Proving Temple's hypothesis for ¹A₁, ³A₁ and ³E in LiH₄⁵⁺ (square pyramid, R = 1.5 bohr)

Two electrons move in the continuum around fixed nuclei: Li is the apex of a square pyramid with every edge R, and H(1), H(2), H(3) and H(4) go round its base, where R = 1.5. In atomic units Ĥ = h₁ + h₂ + 1/r₁₂, with h = −∇²/2 − 3/r_Li − 1/r_H(1) − 1/r_H(2) − 1/r_H(3) − 1/r_H(4). Energies omit the nuclear repulsion, 4·1/1.5 + 4·3/1.5 + 2·1/2.1213 ≈ 11.609. The point group is C4v, with Li at (0, 0, 0.61) and H(1) at (1.06, 0, −0.45) and the others placed by symmetry. In each of the sectors ¹A₁ (totally symmetric), ³A₁ and ³E (transforming like x), the levels are E₀ ≤ E₁ ≤ …, with each multiplet counted once. How much repulsion must a bound on E₁ keep for Temple's inequality to bound E₀?

Bounds are rounded outwards (lower ones and ρ down, upper ones up). Gaps and widths come from the printed numbers, and the gaps are rounded up.

For a normalized ψ of K symmetrized correlated Gaussians, λ = ⟨Ĥ⟩ is an upper bound and r = (Ĥ − λ)ψ is the residual. If λ < ρ ≤ E₁, then (Ĥ − E₀)(Ĥ − ρ) ≥ 0, which gives Temple's E₀ ≥ λ − ‖r‖²/(ρ − λ). Even with half its kinetic energy, h is certified to stay above −13. So with T the electrons' kinetic energy and any s > 0, Ĥ + c ≥ (T + s)/2 for c = 26 + s/2. Dividing the product by Ĥ + c discounts the residual's short wavelengths, and gives the weighted bound E₀ ≥ λ − μ(ρ + c)/(ρ − λ) for a certified μ ≥ 2⟨r|(T + s)⁻¹|r⟩. Both norms are rounded up far enough to cover the rounding of λ.

The states of h below −1.15 are counted by the eigenvalues above 1 of its Birman–Schwinger kernel. Expanding that in 1925 Sturmians, with a bound on the rest, shows that eigenvalue number 30 is at most 0.954, so there are only 29: 9×a₁ + 7×e + 3×b₁ + 3×b₂. Gaussian orbitals |i⟩ approximate those, and 3×a₁ + b₁ + e + b₂ more, marked °, allow for correlation. Bounds on their residuals prove h ≥ Σ eᵢ|i⟩⟨i| − 1.15(1 − P), where P projects on all 36. These are the main ones used below, with their radius about the centre of charge, their mean inverse distance from each kind of centre (which shows where they sit) and their e:

orbital | √⟨r²⟩ | ⟨1/r_Li⟩ | ⟨1/r_H(1)⟩ | e
1a₁ | 0.794 | 2.94 | 0.69 | −7.214
2a₁ | 1.19 | 1.02 | 0.89 | −4.433
1e | 1.34 | 0.83 | 0.81 | −3.879
3a₁ | 1.83 | 0.89 | 0.52 | −2.967
2e | 1.8 | 0.74 | 0.61 | −2.538
4a₁ | 1.9 | 0.67 | 0.61 | −2.497
5a₁ | 2.4 | 0.61 | 0.49 | −2.165
3e | 2.7 | 0.49 | 0.45 | −1.981
6a₁ | 3.3 | 0.48 | 0.36 | −1.653
4e | 2.8 | 0.42 | 0.45 | −1.547
6e | 3.4 | 0.40 | 0.36 | −1.425
9a₁ | 4.1 | 0.37 | 0.31 | −1.285
10a₁° | 2.3 | 1.13 | 0.65 | −0.847
8e° | 2.2 | 1.18 | 0.66 | −0.586
12a₁° | 2.1 | 2.24 | 0.66 | −0.274

Without repulsion a configuration has its bare energy, the sum of its e. A state with an electron outside P is only known to lie above −7.214 − 1.15 = −8.364, a ceiling on every bound from these orbitals. Bazley's projection restores part of the repulsion: by Cauchy–Schwarz, 1/r₁₂ is at least the operator that is (Q r₁₂ Q)⁻¹ on a set Q of configurations and 0 elsewhere, so that replacement lowers every level. A bound is set either by an eigenvalue of the matrix inside Q or by something left outside. Q starts from the lowest two configurations. Each later step adds the lowest one outside if that holds the bound down, and otherwise the one that gains most at that step. The first few give a certificate: with their bare energies D on a diagonal and a rounded matrix M ≥ Q r₁₂ Q, completing squares in D + M⁻¹ − x leaves as many negative ones as there are eigenvalues below x. That is done with the exact M⁻¹ and shown rounded, without terms under 0.0005, and rounding M and x can leave it a little below the table's row for the same configurations. The conclusions use each table's last row, and not these short certificates. Each table also shows how far below λ the two bounds on E₀ fall with that ρ, rounded up.

¹A₁ has 12·13/2 (a₁⊗a₁) + 8·9/2 (e⊗e) + 4·5/2 (b₁⊗b₁) + 4·5/2 (b₂⊗b₂) = 134 configurations. With K = 128 (100 s), λ = −12.7536718, ‖r‖² = 0.390, s = 5, c = 28.5 and μ = 3.79×10⁻⁶.

added to Q | its bare energy | ρ set by | ρ | ρ − λ | Temple gap | weighted gap
nothing |  | 1a₁ 2a₁ | −11.647 | 1.1066718 | 0.353 | 0.0000578
(1a₁)² | −7.214 − 7.214 = −14.428 | 1a₁ 2a₁ | −11.647 | 1.1066718 | 0.353 | 0.0000578
1a₁ 2a₁ | −7.214 − 4.433 = −11.647 | Q's matrix | −10.872 | 1.8816718 | 0.208 | 0.0000356
1a₁ 4a₁ | −7.214 − 2.497 = −9.711 | Q's matrix | −10.848 | 1.9056718 | 0.205 | 0.0000352
1a₁ 5a₁ | −7.214 − 2.165 = −9.379 | Q's matrix | −10.835 | 1.9186718 | 0.204 | 0.0000349
1a₁ 12a₁° | −7.214 − 0.274 = −7.488 | Q's matrix | −10.824 | 1.9296718 | 0.203 | 0.0000348
1a₁ 9a₁ | −7.214 − 1.285 = −8.499 | Q's matrix | −10.815 | 1.9386718 | 0.202 | 0.0000346
all 134 |  | Q's matrix | −10.750 | 2.0036718 | 0.195 | 0.0000336

Dropping the repulsion already gives ρ > λ. For the first three, with x = −10.849:

rows of M | rows of M⁻¹, to four decimals | diagonal of D + M⁻¹ − x
0.748  −0.202  −0.027 | 1.3975  0.2173  0.0527 | −2.1815
−0.202  1.378  −0.325 | 0.2173  0.7876  0.1273 | −0.0104
−0.027  −0.325  2.057 | 0.0527  0.1273  0.5069 | 1.6449

The quadratic form is about −2.182(v₁ − 0.100v₂ − 0.024v₃)² + 1.646(v₃ + 0.081v₂)² + 0.0005v₂². Outside Q nothing is below 1a₁ 3a₁ at −10.181, so E₁ ≥ −10.849, against the table's −10.848.

³A₁ has 12·11/2 (a₁⊗a₁) + 8·7/2 (e⊗e) + 4·3/2 (b₁⊗b₁) + 4·3/2 (b₂⊗b₂) = 106 configurations. With K = 128 (110 s), λ = −10.913746, ‖r‖² = 0.440, s = 5, c = 28.5 and μ = 1.21×10⁻⁵.

added to Q | its bare energy | ρ set by | ρ | ρ − λ | Temple gap | weighted gap
nothing |  | 1a₁ 3a₁ | −10.181 | 0.732746 | 0.601 | 0.000303
1a₁ 2a₁ | −7.214 − 4.433 = −11.647 | 1a₁ 3a₁ | −10.181 | 0.732746 | 0.601 | 0.000303
1a₁ 3a₁ | −7.214 − 2.967 = −10.181 | 1a₁ 4a₁ | −9.711 | 1.202746 | 0.366 | 0.000190
1a₁ 4a₁ | −7.214 − 2.497 = −9.711 | Q's matrix | −9.573 | 1.340746 | 0.329 | 0.000171
1a₁ 6a₁ | −7.214 − 1.653 = −8.867 | Q's matrix | −9.557 | 1.356746 | 0.325 | 0.000169
1a₁ 10a₁° | −7.214 − 0.847 = −8.061 | Q's matrix | −9.545 | 1.368746 | 0.322 | 0.000168
1a₁ 12a₁° | −7.214 − 0.274 = −7.488 | Q's matrix | −9.541 | 1.372746 | 0.321 | 0.000168
all 106 |  | Q's matrix | −9.519 | 1.394746 | 0.316 | 0.000165

Dropping the repulsion already gives ρ > λ. For the first three, with x = −9.573:

rows of M | rows of M⁻¹, to four decimals | diagonal of D + M⁻¹ − x
1.513  −0.100  −0.270 | 0.6796  0.0427  0.0886 | −1.3944
−0.100  1.652  −0.030 | 0.0427  0.6082  0.0143 | 0.0002
−0.270  −0.030  2.086 | 0.0886  0.0143  0.4911 | 0.3531

The quadratic form is about −1.394(v₁ − 0.031v₂ − 0.064v₃)² + 0.359(v₃ + 0.047v₂)² + 0.0007v₂². Outside Q nothing is below 1a₁ 5a₁ at −9.379, so E₁ ≥ −9.573.

³E has 12·8 (a₁⊗e) + 8·4 (e⊗b₁) + 8·4 (e⊗b₂) = 160 configurations. With K = 128 (61 s), λ = −10.364479, ‖r‖² = 0.438, s = 5, c = 28.5 and μ = 3.37×10⁻⁵.

added to Q | its bare energy | ρ set by | ρ | ρ − λ | Temple gap | weighted gap
nothing |  | 1a₁ 2e | −9.752 | 0.612479 | 0.716 | 0.001032
1a₁ 1e | −7.214 − 3.879 = −11.093 | 1a₁ 2e | −9.752 | 0.612479 | 0.716 | 0.001032
1a₁ 2e | −7.214 − 2.538 = −9.752 | 1a₁ 3e | −9.195 | 1.169479 | 0.375 | 0.000557
1a₁ 3e | −7.214 − 1.981 = −9.195 | Q's matrix | −9.181 | 1.183479 | 0.371 | 0.000551
1a₁ 6e | −7.214 − 1.425 = −8.639 | Q's matrix | −9.171 | 1.193479 | 0.367 | 0.000546
1a₁ 8e° | −7.214 − 0.586 = −7.800 | Q's matrix | −9.158 | 1.206479 | 0.364 | 0.000541
1a₁ 4e | −7.214 − 1.547 = −8.761 | Q's matrix | −9.153 | 1.211479 | 0.362 | 0.000539
all 160 |  | Q's matrix | −9.134 | 1.230479 | 0.356 | 0.000531

Dropping the repulsion already gives ρ > λ. For the first three, with x = −9.182:

rows of M | rows of M⁻¹, to four decimals | diagonal of D + M⁻¹ − x
1.526  −0.218  −0.305 | 0.6821  0.0791  0.0774 | −1.2289
−0.218  1.799  0.083 | 0.0791  0.5659  −0.0088 | −0.0041
−0.305  0.083  2.602 | 0.0774  −0.0088  0.3937 | 0.3807

The quadratic form is about −1.229(v₁ − 0.064v₂ − 0.063v₃)² + 0.386(v₃ − 0.010v₂)² + 0.0009v₂². Outside Q nothing is below 1a₁ 4e at −8.761, so E₁ ≥ −9.182, against the table's −9.181.

Below, E₀ is enclosed by λ and the smallest gap. Separate Ritz calculations bound E₁ from above. The width of E₀'s enclosure is given relative to the ionization energy (the ion's ground energy, from a separate trial function, less this level's upper bound: −7.212 + 12.753 = 5.541 for ¹A₁, −7.212 + 10.913 = 3.701 for ³A₁, −7.212 + 10.364 = 3.152 for ³E).

sector | leading configurations of E₀ → E₁ (uncertified) | E₀ | width | E₁ | E₁ − E₀
¹A₁ | (1a₁)² (95%) → 1a₁ 2a₁ (93%) | [−12.7537054, −12.7536718] | 0.00061% | [−10.75, −10.677] | [2.003, 2.077]
³A₁ | 1a₁ 2a₁ (99%) → 1a₁ 3a₁ (96%) | [−10.913911, −10.913746] | 0.0045% | [−9.519, −9.500] | [1.394, 1.414]
³E | 1a₁ 1e (98%) → 1a₁ 2e (95%) | [−10.365010, −10.364479] | 0.017% | [−9.134, −9.108] | [1.230, 1.258]

The second Ritz value of ψ's Gaussians, −10.661 in ¹A₁, −9.477 in ³A₁ and −8.999 in ³E, is above E₁ and would be a false ρ. The lowest triplet is ³A₁, as the same methods give ³E ≥ −10.365010, ³B₁ ≥ −9.330, ³B₂ ≥ −9.037 and at least −8.364 in every other sector.